Proving the ground-state spin of an eight-site piece of the triangular lattice as a hopping varies

The sites, with one orbital each, lie on a triangular grid:

   1   2   3
 4   5   6   7
       8

The 13 nearest-neighbour bonds are 1–2–3, 4–5–6–7, 1–4, 1–5, 2–5, 2–6, 3–6, 3–7, 5–8 and 6–8. The Hamiltonian is H = −t Σ hᵢⱼ + U Σ nᵢ↑nᵢ↓ + V Σ (nᵢ − 1)(nⱼ − 1), where hᵢⱼ = Σσ (c†ᵢσ cⱼσ + h.c.) hops along a bond. Here t = −1, U = 8 and V = 3 on the bonds, so energies are in units of |t|.

Let H(λ) be this Hamiltonian with the hopping on 1–5 and 3–6 multiplied by λ. E(S) is the finite model's lowest energy with 10 electrons and total spin S. Which spin is lowest at each point of 0.8 ≤ λ ≤ 2?

Lower bounds are rounded down, intervals where the spin is proved are rounded inwards, and those that contain a crossing outwards. Percentages come from the printed intervals.

Values on a grid prove nothing in between, but each E is a minimum of functions linear in λ, and so is concave. It therefore lies above the chord through any two lower bounds, between their points, and below the straight line ⟨H(λ)⟩ of any one trial state, whose slope is that state's hopping energy on the scaled bonds per unit λ. The lower bounds below come from verified Cholesky factorizations (the numbers of multiplets are 1176 for S = 0 and 1512 for S = 1; 3.3 s in all), and the lines from the lowest state at each point, rounded upwards.

λ | E(0) ≥ | line above E(0) | E(1) ≥ | line above E(1) | other spins ≥
0.8 | 8.2126 | 9.0651 − 1.0654λ | 8.5320 | 10.0565 − 1.9055λ | 10.1294
1.2 | 7.7180 | 9.4541 − 1.4466λ | 7.7154 | 10.3137 − 2.1652λ | 9.8839
1.5 | 7.2040 | 10.2334 − 2.0194λ | 7.0417 | 10.5241 − 2.3215λ | 9.3474
2 | 6.0408 | 11.0722 − 2.5156λ | 5.8247 | 10.9035 − 2.5393λ | 8.3628

The lines above E(1) from λ = 1.5 and 2 meet at λ ≈ 1.74197, at a height of 6.4801. The nearest rival chord, under E(0), is at 6.6411 there and clears both ends too, so S = 1 on that whole interval. Between λ = 1.5 and 1.2, the chord under E(0) minus the line 10.5241 − 2.3215λ above E(1) goes from 0.16215 to −0.0203, which gives S = 1 from 1.5 down to 1.234. The points were chosen one at a time, each near the middle of a long stretch that was still open. Using every interval's chords and the lines from its two ends, they decide this much:

point added | proved | share of the range left open
0.8 and 2 | S = 0 on (0.8, 1.06); S = 1 on (1.71, 2) | 54%
1.5 | S = 0 on (0.8, 1.1); S = 1 on (1.32, 2) | 18%
1.2 | S = 0 on (0.8, 1.1953); S = 1 on (1.1973, 2) | 0.17%

The singlet and the triplet cross somewhere in 1.1953 ≤ λ ≤ 1.1973. At λ = 1.2 their lines' slopes are −1.4466 and −2.1652, so raising λ favours the triplet.